Local energies of the spin-(3/2, 1) XY chain

Each cell n ∈ ℤ has spins aₙ and bₙ of lengths 3/2 and 1 (ħ = 1), and

H = Σₙ [−aˣₙbˣₙ − bˣₙaˣₙ₊₁ − 0.5 (aʸₙbʸₙ + bʸₙaʸₙ₊₁)].

Bound the ground-state energy per cell, e, by Barta's inequality with Jastrow functions.

Bounds are rounded outwards (lower ones down, upper ones and ⟨H⟩ up), but a fraction's decimal after ≈ is rounded to the nearest. Gaps come from the printed bounds.

No off-diagonal element in the z basis is positive. The ground state is then nonnegative, so for any ψ > 0, e is an average of the local energy Hψ/ψ per cell over configurations, and at least its minimum. For spins of length s and z component m, put ψ = φ Π √binomial(2s, s + m). A step from m to m ± 1 then contributes s ∓ m in place of a square root. A pattern lists the sites in the order a₁, b₁, a₂, … and repeats. In patterns, +, 0 and − are m = 1, 0 and −1. Single and double arrows are m = ±½ and ±3/2.

For φ = 1 the local energy is −1.5 on ⇑+, −3 on ⇑0, −4.5 on ⇑−, −2.5 on ↑+ and −3.5 on ↑−, and a search of all patterns finds nothing lower than −4.5.

For φ = Πₙ u^((aᶻₙ)²) v^((bᶻₙ)²), lowering aᶻₙ and lowering bᶻₙ multiplies φ by u^(−2aᶻₙ + 1) v^(−2bᶻₙ + 1); lowering aᶻₙ and raising bᶻₙ, by u^(−2aᶻₙ + 1) v^(2bᶻₙ + 1); lowering bᶻₙ and lowering aᶻₙ₊₁, by u^(−2aᶻₙ₊₁ + 1) v^(−2bᶻₙ + 1); lowering bᶻₙ and raising aᶻₙ₊₁, by u^(2aᶻₙ₊₁ + 1) v^(−2bᶻₙ + 1) (with the values before the move).

pattern | local energy | at u = 10/9, v = 16/15
⇑+ | −1.5u⁻²v⁻¹ | −1.1391
⇑0 | −3u⁻²v | −2.5920
⇑− | −4.5u⁻²v⁻¹ | −3.4172
↑+ | −v⁻¹ − 1.5u²v⁻¹ | −2.6736
↑0 | −2v − u²v | −3.4502
↑− | −3v⁻¹ − 0.5u²v⁻¹ | −3.3912

Each piece of the local energy depends on at most two consecutive spins, so a configuration is a path through overlapping words, and the lowest is a cycle. The table shows a few, including the lowest from a search of them all, the pattern ↑0, so e ≥ −4192/1215 ≈ −3.4502.

A matrix-product state of bond dimension 16 gives e ≤ −3.0495. Each row below optimizes one factor for every product of z components of its type and of even degree. Distances count places in the order above. The factors printed above were simplified, so a row of the same type can do better. A gap is the distance to −3.0495 as a fraction of |e| ≈ 3.0495.

products | factors | e ≥ | gap | some lowest patterns | ⟨H⟩ in ψ | time
one site | 2 | −3.427 | 12% | ↑0, ↓+, ⇓+ | −2.956 | 0.01 s
pairs, distance ≤ 1 | 4 | −3.165 | 3.8% | ↑+↓−, ↑0↓0, ↑−↓+ | −3.0409 | 0.02 s
pairs, distance ≤ 2 | 6 | −3.098 | 1.6% | ⇑−↑−, ↑+↓−, ↑0↓0 | −3.0480 | 0.06 s
pairs, distance ≤ 3 | 8 | −3.085 | 1.2% | ⇑+, ↑0↓0, ⇑−⇑−↑+⇓+⇓+↓− | not computed | 0.4 s
degree ≤ 4, distance ≤ 1 | 8 | −3.157 | 3.5% | ⇑+⇓−, ⇑0⇓0, ⇑−⇓+ | −3.0426 | 0.07 s
degree ≤ 4, distance ≤ 2 | 20 | −3.083 | 1.1% | ⇑+⇓−, ⇑−↑−, ⇑−⇓+ | −3.04909 | 1 s

So local energies and that state give −3.083 ≤ e ≤ −3.0495. The lower bound comes from the optimized factors of the row “degree ≤ 4, distance ≤ 2”, by a separate certificate that is not printed. For comparison, locally translation-invariant density matrices on four spins give e ≥ −3.0515 (0.1 s), a gap of 0.0020, which is 17 times narrower than the 0.0335 of local energies. Altogether, with those density matrices, −3.0515 ≤ e ≤ −3.0495.